Casimir inequalities for the spin-1 Heisenberg three-leg ladder

Each cell n ∈ ℤ has spins aₙ, bₙ and cₙ of length 1 (ħ = 1), and

H = Σₙ [2 (aₙ·aₙ₊₁ + bₙ·bₙ₊₁ + cₙ·cₙ₊₁) − 3 (aₙ·bₙ + bₙ·cₙ)].

Bound the ground-state energy per cell, e, in exact rationals by adding angular momenta.

Bounds and percentage ranges are rounded outwards (lower ends down, upper ends up). The gap and percentages come from the printed bounds.

Averaged over n, let x = ⟨aₙ·aₙ₊₁ + cₙ·cₙ₊₁⟩/2, y = ⟨bₙ·bₙ₊₁⟩ and z = ⟨aₙ·bₙ + bₙ·cₙ⟩/2, so that e = 4x + 2y − 6z. A block here is two groups of spins, with one coupling inside each and one between them. The pairs in a group of total length A add up to [A(A + 1) − Σs(s + 1)]/2, and groups of lengths A ≥ B have a scalar product in [−B(A + 1), AB]. A block's lowest level, averaged over its images under the lattice's symmetries, is a linear inequality on the means, and a linear program combines these.

Single bonds give x ≥ −2, y ≥ −2 and z ≤ 1, so e ≥ −8 − 4 − 6 = −18.

Blocks of three spins:
- a₂·(a₁ + a₃) ≥ −1×(2 + 1), so x ≥ −3/2 (the last optimum had −2).
- b₂·(b₁ + b₃) ≥ −1×(2 + 1), so y ≥ −3/2 (was −2).
Then e = 4x + 2y − 6z ≥ −6 − 3 − 6 = −15. An optimal point is x = −3/2, y = −3/2, z = 1. Such blocks of four, five or six gain nothing in x, y and z alone.

All two-group blocks of up to six among seven consecutive spins (ordered a₁, b₁, c₁, a₂, …), with 10 unknowns, stay at −15.

From above, take products of blocks in which two groups at full length are coupled to their least total spin. The projection theorem gives the moments, and a bond between blocks has their product. Periods of 1, 2 and 3 cells were searched.
- Single spins, repeated every two cells: point a₁, b₁, c₁ up and a₂, b₂, c₂ down. Then x = −1, y = −1 and z = 1, so e ≤ −12.
- Pairs: nothing lower was found.
- Up to five spins: nothing lower was found.

Numerically, weighted clusters of 8 spins certify e ≥ −14.145 (0.2 s for the best cluster tried), and a matrix-product state of bond dimension 32 certifies e ≤ −13.276 (2 s). The gap between the rational bounds −15 and −12 is 3.00, about 23% of |e| ≈ 13.276. By the numerical bounds, the rational lower bound's own error is 28 to 58% of that gap.

The matrix-product state has x = −1.2807, y = −1.2301 and z = 0.9489 (uncertified). Its excess over −15, which includes its own error, is the sum of each inequality's slack times its multiplier:

inequality | slack | multiplier | product
x ≥ −3/2 | 0.2193 | 4 | 0.8772
y ≥ −3/2 | 0.2699 | 2 | 0.5398
z ≤ 1 | 0.0511 | 6 | 0.3066

These products, from the rounded means, add up to 1.7236.